Two-mode Dicke model of 50 + 50 qubits with a diamagnetic term and a direct dipole coupling

Qubits with Pauli matrices X, Y, Z form groups of N = 50 and 50, and Σₛ sums over group s. They couple to two untruncated modes through q = a + a†, q′ = b + b† and yₛ = ΣₛXᵢ/√Nₛ. In units of a's quantum,
H = a†a + 4b†b + 0.5Σ₁Zᵢ + 2Σ₂Zᵢ + 0.25q² + 0.4qy₁ + 0.5qy₂ − 0.4q′y₁ + 0.6q′y₂ + 0.1y₁y₂.
Enclose the ground energy E over all spin sectors, and ⟨q²⟩.

Bounds and percentage ranges are rounded outwards (lower ends down, upper ends up), and product states' energies are rounded up. Gaps and percentage errors come from the printed numbers.

With |A|² = A†A, a†a = |a − a†|²/4 + q²/4 − 1/2, so the commuting coordinates x = (q, q′, y₁, y₂) have the potential xᵀKx/4, with K = [2, 0, 0.8, 1; 0, 4, −0.8, 1.2; 0.8, −0.8, 0, 0.2; 1, 1.2, 0.2, 0]. The qubits' splittings are Δ = 1, 4. If each group were an oscillator (Holstein–Primakoff), the squared frequencies would be the eigenvalues of diag(1, 4, 1, 4)(K + diag(0, 0, 1, 4)), so z⁴ − 35z³ + 323.6z² − 620.576z + 208.7936 = 0 and z ≈ 0.427, 2.01, 11.6, 20.9. The unrounded roots estimate E as (Σ√z − 10)/2 − 125 ≈ −124.97194. A product state with ⟨X⟩ = 0, 0, and each mode in its best Gaussian state, gives E ≤ −124.79289. Ritz's method on 19968 permutation-symmetric states about it gives E ≤ −124.97133, a gain of C ≈ 0.178.

From below, subtract |A|²/4 for one operator A on each mode and each qubit, as if the ground state were a Gaussian in x.
For a: A = (a − a†) + 1.318q − 0.011q′ + 0.345y₁ + 0.189y₂. Its commutator leaves (1.318 − 1)/2 = 0.159.
For b: A = 2(b − b†) − 0.022q + 1.968q′ − 0.344y₁ + 0.308y₂. Its commutator leaves (3.936 − 4)/2 = −0.032.
For a qubit of group 1: A = −icY + 1.004(X − y₁/√50) + (0.344q − 0.172q′ + 0.871y₁ + 0.05y₂)/√50. Its own X has the weight 1.004 + (0.871 − 1.004)/50 = 1.00134, so c = 1/1.00134 ≈ 0.9986618 makes the commutator supply 0.5Z. In the sum over the group, Σ(X − y/√N)² = N − y² and its cross terms cancel, so the group costs 50(c² + 1.004²)/4 ≤ 25.06677.
For a qubit of group 2: A = −icY + 2.002(X − y₂/√50) + (0.376q + 0.307q′ + 0.1y₁ + 1.968y₂)/√50. Its own X has the weight 2.002 + (1.968 − 2.002)/50 = 2.00132, so c = 4/2.00132 ≈ 1.9986809, and the cost is 50(c² + 2.002²)/4 ≤ 100.03412.
Let W's rows be the linear forms in x that end each A. What is left of K is
K + diag(0, 0, 1.004², 2.002²) − WᵀW = [0.00268, 0.00153, 0.000498, 0.000506; 0.00153, 0.003022, −0.000101, 0.000359; 0.000498, −0.000101, 0.002014, 0.000397; 0.000506, 0.000359, 0.000397, 0.001895].
That is positive semidefinite, with the nonzero pivots 0.0027, 0.0021, 0.0019, 0.0017, so E ≥ 0.159 − 0.032 − 25.06677 − 100.03412 = −124.97389.

With more digits, and with parts of W left out:
restriction | lower bound | gap/C | time
no x in the modes' A (adiabatic) | −127.503 | 14 | 20 ms
W diagonal | −126.377 | 7.9 | 20 ms
no q or q′ in the qubits' A | −125.160 | 1.1 | 20 ms
no y in the modes' A | −125.262 | 1.6 | 20 ms
no restriction | −124.97147 | 7.9e-4 | 20 ms
The oscillator estimate is too low by 0.26% to 0.35% of C.

Re-optimized squares give H + 0.01q² ≥ −124.96287 and H − 0.01q² ≥ −124.98022. Subtracting E ≤ −124.97133 and dividing shows 0.846 ≤ ⟨q²⟩ ≤ 0.889 in the ground state, where a's vacuum has 1.

With one thing changed, and C taken afresh in each row:
change | product state's ⟨X⟩ | its energy | oscillator estimate | E | gap/C
mode–qubit couplings × 0.25 | 0, 0 | −124.7928932 | −124.8047192 | [−124.8047212, −124.8047171] | 3.5e-4
× 0.5 | 0, 0 | −124.792893 | −124.834989 | [−124.834977, −124.834965] | 2.9e-4
× 0.75 | 0, 0 | −124.792893 | −124.888526 | [−124.888423, −124.888392] | 3.2e-4
× 1.5 | 0.402, 0.031 | −124.890 | unstable | [−125.430, −125.380] | 0.10
× 2 | 0.882, 0.41 | −132.658 | unstable | [−133.246, −133.035] | 0.56
each N × 4 | 0, 0 | −499.792893 | −499.971936 | [−499.971823, −499.971782] | 2.3e-4
each N × 20 | 0, 0 | −2499.792893 | −2499.971936 | [−2499.971918, −2499.971905] | 7.3e-5